Boundary terms in a cluster bound for the ionic Hubbard model on the square lattice of staggered dimers at n = 1

Spin-½ electrons move on an infinite two-dimensional lattice with sites A and B in each cell. Each cell's bonds, with the far end's cell offset in brackets, are of three types:
  α (dimers): A–B, with t = 1
  β (between dimers): B–A(1,0), B–A(0,1), with t = 0.3
  γ (between dimers): B–A(1,1), with t = 0.3
Each site has four bonds.

  H = −Σ_bonds t T_ij + Σ_sites [(U/2) q_i² + ε q_i],

with T_ij = Σ_σ (c†_iσ c_jσ + h.c.) and q_i = n_i − 1. Here U = 5; ε = 3 on A; ε = −3 on B. There is n = 1 electron per site, and e is the ground-state energy per site.

Take the cluster A00 B00 A01 B01 A11 B11, with sites numbered 1 to 6 in that order. Sites are named by position, so B10 is site B of cell (1,0). Which equalities between the means of equivalent operators raise its lower bound on e most, starting from equal weights?

Bounds are rounded outwards (lower ones down, upper ones up). Gaps and percentages come from the printed numbers.

Averaging a ground state over the lattice's symmetries keeps its energy and gives equivalent terms equal means. So if a cluster operator h has the same total coefficient, for each type of term, as one cell of H − μ Σ q_i, then 2e = ⟨h⟩, which is at least the lowest level λ of h over all sectors of particle number and Sᶻ. Each bound has its own best μ, and a cluster's means refer to a mixture of the lowest states of h with the right density. The cluster has the bonds α 12 34 56, β 23 45, γ 25. Equal weights give
  h = −(1/3)(T_12 + T_34 + T_56) − 0.3(T_23 + T_25 + T_45) + (5/6)(q_1² + q_2² + q_3² + q_4² + q_5² + q_6²) + (q_1 + q_3 + q_5) − (q_2 + q_4 + q_6) − μ[(1/3)(q_1 + q_2 + q_3 + q_4 + q_5 + q_6)],
and e ≥ −1.1801 at μ ≈ 0.00. The largest sector has 400 states. Some of the means that should agree are (uncertified)
  q_1² 0.728, q_3² 0.686, q_5² 0.619;
  q_1 −0.721, q_3 −0.671, q_5 −0.592;
  q_2² 0.619, q_4² 0.686, q_6² 0.728;
  q_2 0.592, q_4 0.671, q_6 0.721;
  T_12 1.244, T_34 1.153, T_56 1.244.

Upper bounds come from trial states. Uncorrelated sites, filled at random so as to minimize just the on-site terms, have energy −0.5. A Hartree–Fock state with no appreciable local spins and about equal densities on equivalent sites gives e ≤ −1.0228. Separate strips holding 5/6 of the bonds, in matrix-product states of bond dimension 120, give e ≤ −1.0704. A gap is the distance from a lower bound to −1.0704, relative to the energy −0.5 + 1.0704 = 0.5704 gained over the uncorrelated sites.

If operators F and G are equivalent in the lattice, a multiple of F − G may be added to h, and the best one forces ⟨F⟩ = ⟨G⟩. We write X_ij = Σ_σ (c†_iσ c_jσ + h.c.)(n_i,−σ − ½) and R_kij = c†_k↑ c†_k↓ (c_i↓ c_j↑ + c_j↓ c_i↑) + h.c. For the five types of operator whose means disagree most, among simple ones on up to three orbitals, imposing just the most violated relation gives
  q_5 T_34 − q_3 T_12, with mean 0.142: e ≥ −1.1787;
  q_4 T_56 − q_2 T_34, with mean 0.142: e ≥ −1.1787;
  q_3² T_12 − q_5² T_34, with mean 0.134: e ≥ −1.1788;
  q_4² T_56 − q_2² T_34, with mean 0.134: e ≥ −1.1788;
  q_6 − q_2, with mean 0.129: e ≥ −1.1754.
Each step below makes such trials and keeps the best, reoptimizing all coefficients. An arrow is a translation, and ~ another symmetry.
step | F | G | their sites | ⟨F⟩, ⟨G⟩ before | both after | lower bound | its rise as a share of the starting gap
1 | q_6 | q_2 | B11 → B00 | 0.721, 0.592 | 0.648 | −1.1754 | 4.3%
2 | q_5 | q_1 | A11 → A00 | −0.544, −0.761 | −0.622 | −1.1511 | 22%
3 | q_4² T_12 | q_6² T_34 | B01 A00 B00 ~ B11 A01 B01 | 0.847, 0.784 | 0.816 | −1.1508 | 0.3%
4 | q_4 q_3² | q_2 q_1² | B01 A01 → B00 A00 | 0.591, 0.567 | 0.574 | −1.1502 | 0.5%
5 | q_2² T_34 | q_4² T_56 | B00 A01 B01 ~ B01 A11 B11 | 0.859, 0.834 | 0.846 | −1.1500 | 0.2%
6 | X_56 | X_12 | A11 B11 → A00 B00 | −0.515, −0.535 | −0.525 | −1.1497 | 0.3%
7 | X_65 | X_21 | B11 A11 → B00 A00 | 0.538, 0.511 | 0.522 | −1.1482 | 1.4%
8 | R_413 | R_635 | B01 A00 A01 ~ B11 A01 A11 | −0.053, −0.075 | −0.065 | −1.1481 | 0.1%
9 | R_346 | R_124 | A01 B01 B11 ~ A00 B00 B01 | −0.054, −0.076 | −0.065 | −1.1480 | 0.1%
10 | R_324 | R_546 | A01 B00 B01 ~ A11 B01 B11 | 0.120, 0.098 | 0.108 | −1.1479 | 0.1%
11 | R_435 | R_213 | B01 A01 A11 ~ B00 A00 A01 | 0.121, 0.098 | 0.109 | −1.1478 | 0.1%
12 | q_2 T_14 | q_4 T_36 | B00 A00 B01 ~ B01 A01 B11 | −0.235, −0.253 | −0.245 | −1.1478 | 0%

At step 7 the largest mismatch, 0.037 between T_23 and T_45, would have gained 0.0001, against 0.0015 for the one kept. Steps 3, 4, 5, 6, 7, 8, 9, 10, 11 and 12 bring in operators that h did not contain. Rounded to three decimals, the final certificate, at μ = 0, adds to h
  0.269(q_6 − q_2) + 0.33(q_5 − q_1) − 0.01(q_4² T_12 − q_6² T_34) + 0.124(q_4 q_3² − q_2 q_1²) + 0.022(q_2² T_34 − q_4² T_56) + 0.287(X_56 − X_12) + 0.278(X_65 − X_21) + 0.018(R_413 − R_635) + 0.02(R_346 − R_124) + 0.026(R_324 − R_546) + 0.023(R_435 − R_213) + 0.005(q_2 T_14 − q_4 T_36).
With 0, 1, 2, … electrons the lowest levels are about 5.00, 2.69, 0.81, −0.85, −1.86, −2.266, −2.295, −2.23, −1.85, −0.86, 0.69, 2.73, 5.00. The proved minimum gives e ≥ −2.2955/2 ≥ −1.1478.

Optimizing the weights of H's terms imposes 11 relations and gives −1.1477. Whole families, with S_i the spin at i, P_ij = c†_i↑ c†_i↓ c_j↓ c_j↑ + h.c., Y_ij = Σ_σ (c†_iσ c_jσ + h.c.)(n_i,−σ − n_j,−σ)² and S_ij = ½ c†_i σ c_j + h.c. (σ being the Pauli matrices), add to that:
family | more relations | lower bound | share of that gap closed
+ X_ij | 12 | −1.1467 | 1.3%
+ R_kij | 12 | −1.1469 | 1.0%
+ S_k·S_ij | 12 | −1.1470 | 0.9%
+ q_k² S_i·S_j | 12 | −1.1471 | 0.8%
+ q_i q_j² | 12 | −1.1472 | 0.6%
+ q_k T_ij | 12 | −1.1472 | 0.6%
+ q_k² T_ij | 12 | −1.1472 | 0.6%
+ S_i·S_j | 6 | −1.1474 | 0.4%
+ P_ij | 6 | −1.1475 | 0.3%
+ q_k S_i·S_j | 12 | −1.1475 | 0.3%
+ q_i q_j | 6 | −1.1476 | 0.1%
+ q_i² q_j² | 6 | −1.1476 | 0.1%
+ T_ij | 3 | −1.1476 | 0.1%
+ Y_ij | 6 | −1.1476 | 0.1%
+ the families on up to two orbitals together | 57 | −1.1467 | 1.3%
+ the families on up to three orbitals together | 133 | −1.1467 | 1.3%
The first eight families' largest mismatches at the optimized weights are X_32 −0.195 against X_54 −0.206; R_324 0.125 against R_546 0.099; S_1·S_23 −0.013 against S_3·S_45 −0.023; q_3² S_4·S_6 −0.005 against q_1² S_2·S_4 −0.007; q_5 q_6² −0.576 against q_3 q_4² −0.578; q_2 T_14 −0.241 against q_4 T_36 −0.252; q_6² T_45 0.412 against q_4² T_23 0.401; S_1·S_2 −0.209 against S_3·S_4 −0.210.
The family q_k q_i q_j, with four relations, gains next to nothing alone and has no row. The last row took 3 s from a warm start, and the twelve chosen relations reach 97% of its gain over their starting point.

The gap 0.0763 of the best bound splits among the terms of H by the difference of their uncertified means:
term | coefficient per site | mean in the bound | in the best trial state | part of the gap
q_i² on A | 1.25 | 0.6496 | 0.6567 | 0.0089
q_i on A | 1.5 | −0.6345 | −0.6459 | −0.0171
q_i² on B | 1.25 | 0.6496 | 0.6567 | 0.0089
q_i on B | −1.5 | 0.6345 | 0.6459 | −0.0171
T_ij on α bonds | −0.5 | 1.2854 | 1.3760 | −0.0453
T_ij on β bonds | −0.3 | 0.5296 | 0.1623 | 0.1102
T_ij on γ bonds | −0.15 | 0.4375 | 0.2533 | 0.0276
These approximate parts add up to 0.0761.

Result: −1.1467 ≤ e ≤ −1.0704, a gap of 13%. The lower bound comes from adding the family X_ij, by a separate certificate that is not shown. The best mean-field energy found, −1.0228, is too high by 0.0476 to 0.1239.